Partition function of an Ising spin glass on a bipyramid over a 5-gon

Spins σ = ±1 on sites a to g have H = −ΣJσσ′ over 15 bonds.
J = 1: ac, ad, ae, bc, bf, bg, cd, cg, de, dg, eg, fg
J = −1: ab, af, ef
Bound ln Z at kT = 1.

Bounds are rounded outwards (lower ones down, upper ones up), and the gaps between them come from the printed numbers.

As a trial state, keep only the tree ae, bf, bg, cd, cg, de. Correlations multiply along it, with t = tanh(1) = 0.7616, so the other bonds' J⟨σσ⟩ are: ab via edcg, −t⁵; ac via ed, t³; ad via e, t²; af via edcgb, −t⁶; bc via g, t²; dg via c, t²; ef via dcgb, −t⁵; eg via dc, t³; fg via b, t². Gibbs–Bogoliubov adds (4t² + 2t³ − 2t⁵ − t⁶)/T to 7 ln 2 + 6 ln cosh(1), so ln Z ≥ 9.950. Retuning the tree's correlations gives 10.591, with bf moving most, to 0.46.

If a random tree contains each bond with probability ρ, then H is the mean of tree models with couplings J/ρ, and convexity bounds ln Z from above. With the three trees
ab, ad, af, bg, cd, de
ac, ae, bf, cg, de, ef
af, bc, cd, dg, eg, fg
equally likely, ln Z ≤ 7 ln 2 + 4 ln cosh(3) + 2 ln cosh(3/2) ≤ 15.801. Over all 1,805 spanning trees, ρ is the effective resistance: 37/95 on ab, ac, ad, ae, af, bg, cg, dg, eg, fg; 8/19 on bc, bf, cd, de, ef. That gives 15.735.

Any n sites can hold Σρ ≤ n − 1, and within that limit the best ρ evens out |J|/ρ. The densest part is the whole graph, with Σ|J| = 15 for six tree bonds. So ln Z ≤ 7 ln 2 + 6 ln cosh(5/2) ≤ 15.734, whatever the signs.

Splitting Z by the relative signs of some spins merges them into one, which feels the sum of their fields. Each line bounds one branch's ln Z with its own best ρ, after any constant ΣJσσ′/T among the merged spins.
a = g: field 2c + 2d + 2e; 6 ln 2 + 3 ln cosh(8/3) + 2 ln cosh(3/2) ≤ 11.805
a = −g: field −2b − 2f; 6 ln 2 + 2 ln cosh(5/2) + 3 ln cosh(4/3) ≤ 9.909
a = g = c: field b + 3d + 2e; 2 + 5 ln 2 + 2 ln cosh(3) + 2 ln cosh(3/2) ≤ 11.7953
a = g = −c: field −b + d + 2e; −2 + 5 ln 2 + 2 ln cosh(2) + 2 ln cosh(3/2) ≤ 5.8267
a = −g = c: field −b + d − 2f; 5 ln 2 + 2 ln cosh(2) + 2 ln cosh(3/2) ≤ 7.8267
a = −g = −c: field −3b − d − 2f; 5 ln 2 + 2 ln cosh(3) + 2 ln cosh(3/2) ≤ 9.7953
a = g = c = f: field 2b + 3d + e; 2 + 4 ln 2 + ln cosh(3) + 2 ln cosh(2) ≤ 9.7320
a = g = c = −f: field 3d + 3e; 2 + 4 ln 2 + 2 ln cosh(7/2) ≤ 10.3882
a = g = −c = f: field d + e; −2 + 4 ln 2 + 2 ln cosh(3/2) ≤ 2.4835
a = g = −c = −f: field −2b + d + 3e; −2 + 4 ln 2 + ln cosh(3) + 2 ln cosh(2) ≤ 5.7320
a = −g = c = f: field d − e; −2 + 4 ln 2 + 2 ln cosh(3/2) ≤ 2.4835
a = −g = c = −f: field −2b + d + e; 2 + 4 ln 2 + ln cosh(2) + 2 ln cosh(3/2) ≤ 7.8085
a = −g = −c = f: field −2b − d − e; −2 + 4 ln 2 + ln cosh(2) + 2 ln cosh(3/2) ≤ 3.8085
a = −g = −c = −f: field −4b − d + e; 2 + 4 ln 2 + ln cosh(4) + 2 ln cosh(3/2) ≤ 9.7907
The table sums Z over the branches, giving each its own retuned tree for the lower bound. The spins are picked greedily for the upper bound, in an untimed search. Gaps are relative to ln Z − 7 ln 2, which by enumeration is 6.126.
spins merged | ln Z ≥ | ln Z ≤ | gap | time
ag | 10.731 | 11.945 | 20% | 0.06 s
agc | 10.757 | 11.941 | 19% | 0.1 s
agcf | 10.954 | 11.157 | 3.3% | 0.1 s

Of ten rings of 3 bonds, abc and efg are frustrated; of 20 rings of 4 bonds, 10 are frustrated. Enumeration gives the levels −9 (×6), −7 (×8), −5 (×6), −3 (×12), … and ln Z = 10.978. Bethe's choice ρ = 1 gives 11.359, which the bounds already show to be too high. At other temperatures, without branching, ln Z is bounded as follows.
T | tree ≥ | exact | reweighted ≤
4 | 5.16 | 5.39 | 5.96
2 | 6.51 | 6.90 | 8.67
1/2 | 19.40 | 19.82 | 30.70
1/4 | 37.38 | 37.79 | 60.70